Beyond T2 with three-electron density matrices: nitrosamine (H₂NNO) with its H1–N1–N2–O dihedral at 80°, (6e, 6o)

The model geometry is planar Cs, with these bond lengths in Å: N1–N2 1.32; N2–O 1.20; N1–H1 1.02; N1–H2 1.01. Angles: O–N2–N1 115°, H1–N1–N2 120°, H2–N1–N2 118°. Dihedral: H1–N1–N2–O 0°. From there the two halves turn rigidly about N1–N2, until the dihedral H1–N1–N2–O is 80°. H is the Coulomb Hamiltonian of 6 electrons in the 6 natural orbitals of a singlet CASSCF/cc-pVDZ solution, with 9 inner orbitals kept full. This finite model is defined by its integrals in double precision, and its lower bounds say nothing about the continuum.

Orbitals (main atomic weights):
1: σ(N1–N2); N2 2p 44%, N1 2p 40%
2: σ(N2–O); O 2p 55%, N2 2p 39%
3: π(N2–O); O 2p 57%, N2 2p 42%
4: π*(N2–O); N2 2p 54%, O 2p 42%
5: σ*(N2–O); N2 2p 31%, O 2p 30%, N2 2s 19%
6: σ*(N1–N2); N2 2p 40%, N1 2p 29%

The determinant Φ with occupations |222000⟩ lies at −184.7909 hartree. E is H's lowest singlet eigenvalue, in millihartree (mEh) from there, and −E will be called the correlation energy. How much of the gap that the two-electron conditions leave do the four three-electron conditions close, and which of them matter?

Energy bounds are rounded outwards (lower ones down, upper ones up). The gaps and percentages that follow come from the printed numbers.

⟨H⟩ is linear in the one- and two-electron density matrices (the moments), so its minimum under conditions that every state obeys is a lower bound, here certified in interval arithmetic. The minimizing moments are called the optimum. With annihilators a, occupations n = a†a and their total N, ⟨B†B⟩ ≥ 0 for any linear combination B of monomials aa (D), a†a† (Q) or a†a (G). For aaa (T1) or a†aa (T2), the three-electron terms cancel in ⟨B†B + BB†⟩ ≥ 0. The moments are spin-invariant, and obey the sum rules ⟨X(N − 6)⟩ = ⟨XS_z⟩ = 0 for X = 1 or a†a.

Full CI (175 singlet functions) gives a state Ψ with the leading weights |222000⟩ 0.935, |220200⟩ 0.036, |211110⟩ 0.013, |022002⟩ 0.0056, |202020⟩ 0.0048, |022011⟩ 0.0013. Ψ proves E ≤ −119.4331 and is numerically exact, so a lower bound's gap to that is its own slack. With two-electron moments alone:
conditions | E ≥ | gap | gap over −E | seconds
DQG | −125.44 | 6.0069 | 5.0% | 0.1
DQG+T1 | −121.390 | 1.9569 | 1.6% | 0.3
DQG+T1+T2 | −119.784 | 0.3509 | 0.29% | 1.6

T1 and T2 each ask only that a sum of two squares be positive. With three-electron moments as further unknowns, each square can be held positive alone: ⟨B†B⟩ ≥ 0 for B of type aaa (D3) and a†a†a† (Q3), which add up to T1, and a†aa (E3) and a†a†a (F3), which add up to T2. The sum rules, now also with X = a†a†aa, tie the 20 electron triples to the 15 pairs. The unknowns grow from 372 to 3,067, and the new conditions are matrices of these sizes.
operators | size
D3, Q3, spin 1/2 | 70
D3, Q3, spin 3/2 | 20
E3, F3, spin 1/2 | 216
E3, F3, spin 3/2 | 90

Each line below adds some of them to DQG+T1+T2. An eigenvalue is the least value of a condition's mean square over B with coefficients of norm 1, and the last column has those below −10⁻⁵ of the conditions left out, at the optimum found. That optimum is uncertified. Its three-electron moments do not enter ⟨H⟩ and need not be unique, so one violated inequality can sometimes be mended at no cost, even where the whole condition cannot.
added | E ≥ | gap over −E | share of the DQG+T1+T2 gap closed | seconds | eigenvalues
D3 and Q3 | −119.784 | 0.29% | 0% | 21 | E3 −0.0020, F3 −0.0021
E3 | −119.4476 | 0.012% | 96% | 24 | Q3 −0.00017, F3 −0.00026
F3 | −119.4524 | 0.016% | 94% | 23 | D3 −0.00017, E3 −0.00025
E3 and F3 | −119.4373 | 0.0035% | 99% | 29 | –
all four | −119.4372 | 0.0034% | 99% | 30 | –

With D3 and Q3, the optimum violates F3, for example on orbitals 1 [σ(N1–N2)], 3 [π(N2–O)], 4 [π*(N2–O)] and 6 [σ*(N1–N2)]. Take B₁ = a†₄↑a†₆↑a₃↓ and B₂ = a†₁↑a†₃↑a₃↓.
rounded mean of | Ψ | optimum
B₁†B₁ = n₃↓(1−n₄↑)(1−n₆↑) = n₃↓ − n₃↓n₄↑ − n₃↓n₆↑ + n₃↓n₄↑n₆↑ | 0.94128 | 0.94116
B₂†B₂ = (1−n₁↑)(1−n₃↑)n₃↓ | 0.00011 | 0.00000
B₁†B₂ = n₃↓a†₁↑a†₃↑a₆↑a₄↑ | 0.00645 | 0.00675
In the last column B₂ has a mean square of about zero, which by Cauchy–Schwarz leaves no room for such a cross term. For B = B₁ − 85B₂, ⟨B†B⟩ = 0.94116 + 7225×0.00000 − 170×0.00675 = −0.20634, against 0.63953 in Ψ. T2 lets this pass, because the optimum's ⟨BB†⟩ is about 50, which makes up for it. Imposing this 2×2 block alone gains next to nothing.

The optima can be compared with Ψ. In this selection, n with no arrow counts both spins, and S is an orbital's spin.
rounded mean of | Ψ | all four | DQG+T1+T2 | DQG
n₁ | 1.982 | 1.982 | 1.982 | 1.980
n₂ | 1.973 | 1.973 | 1.972 | 1.971
n₃ | 1.911 | 1.911 | 1.911 | 1.903
n₄ | 0.089 | 0.089 | 0.089 | 0.098
n₅ | 0.028 | 0.028 | 0.028 | 0.029
n₆ | 0.017 | 0.017 | 0.017 | 0.019
a†₄↑a†₄↓a₃↓a₃↑ | −0.186 | −0.186 | −0.186 | −0.197
a†₆↑a†₆↓a₁↓a₁↑ | −0.077 | −0.077 | −0.077 | −0.081
a†₅↑a†₅↓a₂↓a₂↑ | −0.072 | −0.072 | −0.074 | −0.080
S₃·S₄ | −0.009 | −0.009 | −0.009 | −0.008
S₂·S₅ | −0.009 | −0.009 | −0.009 | −0.009

So −119.4372 ≤ E ≤ −119.4331. The three-electron conditions divide the gap by about 0.3509/0.0041 = 86, for 19 times the run time.